Where the heavier nuclei go in LiH₄⁶⁺ as a piece of the face-centred cubic lattice

Sites 1–5 are fixed at (0,0,0), (0,0,2), (0,1,1), (1,1,2) and (2,2,2), in units of 0.7/√2. Arrangement I has Li on 1; II has Li on 2; III has Li on 3; IV has Li on 4; V has Li on 5. The other sites hold protons. An electron in ℝ³ has H = −½Δ − Σ Zᵢ/rᵢ in atomic units, Zᵢ being the 5 charges and rᵢ its distances to them. How do I, II, III, IV and V rank by the ground energy E, and by E + U with the nuclear repulsion U?

Bounds are rounded outwards (lower ones down, upper ones up). Differences and the percentage come from the printed bounds.

First, each one's point group, its repulsion, and the upper bound from an atomic orbital exp(−Zᵢrᵢ) on the best site:
I (C₁): U = 7/0.7 + 3/√0.98 + 4/√1.47 + 1/1.4 + 3/√2.94 is in [18.79352, 18.79353]. Site 1 feels the potential 1/0.7 + 1/0.990 + 1/1.21 + 1/1.71 ≈ 3.85, and gives E ≤ −8.26.
II (C₁): U = 9/0.7 + 3/√0.98 + 2/√1.47 + 3/1.4 + 1/√2.94 is in [20.26324, 20.26325]. Site 2 feels the potential 2/0.7 + 1/0.990 + 1/1.4 ≈ 4.58, and gives E ≤ −8.93.
III (C₁): U = 11/0.7 + 1/√0.98 + 4/√1.47 + 1/1.4 + 1/√2.94 is in [21.32108, 21.32109]. Site 3 feels the potential 3/0.7 + 1/1.21 ≈ 5.11, and gives E ≤ −9.40.
IV (C₁): U = 11/0.7 + 1/√0.98 + 4/√1.47 + 1/1.4 + 1/√2.94 is in [21.32108, 21.32109]. Site 4 feels the potential 3/0.7 + 1/1.21 ≈ 5.11, and gives E ≤ −9.40.
V (C₁): U = 7/0.7 + 1/√0.98 + 4/√1.47 + 3/1.4 + 3/√2.94 is in [18.20178, 18.20179]. Site 5 feels the potential 1/0.7 + 1/1.21 + 1/1.4 + 1/1.71 ≈ 3.55, and gives E ≤ −7.98.

By Lieb's monotonicity theorem, E can't fall if none of the 10 distances shrinks. No matching of equal nuclei does that for any two of I, II, III, IV and V.

Write E = −k²/2. Relative to −½Δ + k²/2, each k/rᵢ has the eigenvalue 1/n on the nth shell of Sturmians (hydrogen orbitals with exponent k) about its site. Raising these to 1/(N+1) past shell N can only strengthen the attraction, and dropping them only weaken it, so finite matrices enclose E (Birman–Schwinger). The table has these enclosures, and how many of the 10 pairs they order.
N | I | II | III | IV | V | by E | by E+U | time
2 | [−9.89, −6.86] | [−10.3, −7.5] | [−10.5, −7.8] | [−10.4, −7.8] | [−9.79, −6.46] | 0 | 0 | 0.2 s
4 | [−8.86, −8.20] | [−9.44, −8.94] | [−9.78, −9.34] | [−9.74, −9.32] | [−8.59, −7.86] | 6 | 8 | 0.2 s
6 | [−8.71, −8.48] | [−9.33, −9.16] | [−9.69, −9.54] | [−9.66, −9.51] | [−8.41, −8.15] | 9 | 9 | 0.6 s
9 | [−8.648, −8.568] | [−9.292, −9.232] | [−9.653, −9.603] | [−9.620, −9.570] | [−8.342, −8.251] | 9 | 9 | 6.7 s

N = 9 leaves open III/IV in E, and III/IV in E + U. The ground state is invariant under its point group, and the same shells give a floor ρ under the second invariant level. So an invariant Gaussian trial function with variance σ² has Temple's E ≥ ⟨H⟩ − σ²/(ρ − ⟨H⟩).
III: 565 functions (18 s) give E ≤ ⟨H⟩ ≤ −9.633638 and σ² ≤ 0.000495; with ρ = −5.48, E(III) ≥ −9.633638 − 0.000495/4.153638 ≥ −9.63376.
IV: 565 functions (16 s) give E ≤ ⟨H⟩ ≤ −9.601254 and σ² ≤ 0.000504; with ρ = −5.67, E(IV) ≥ −9.601254 − 0.000504/3.931254 ≥ −9.60139.

With the best bounds above, the differences in E are IV − III in [0.03224, 0.03251], II − IV in [0.309, 0.370], I − II in [0.58, 0.73] and V − I in [0.22, 0.40]. So III < IV < II < I < V. The widest enclosure is 7.0% of the least difference between III and V, 1.291638. The differences in E + U are I − V in [0.19, 0.37], II − I in [0.74, 0.89], III − II in [0.656, 0.717] and IV − III in [0.03223, 0.03252]. So V < I < II < III < IV.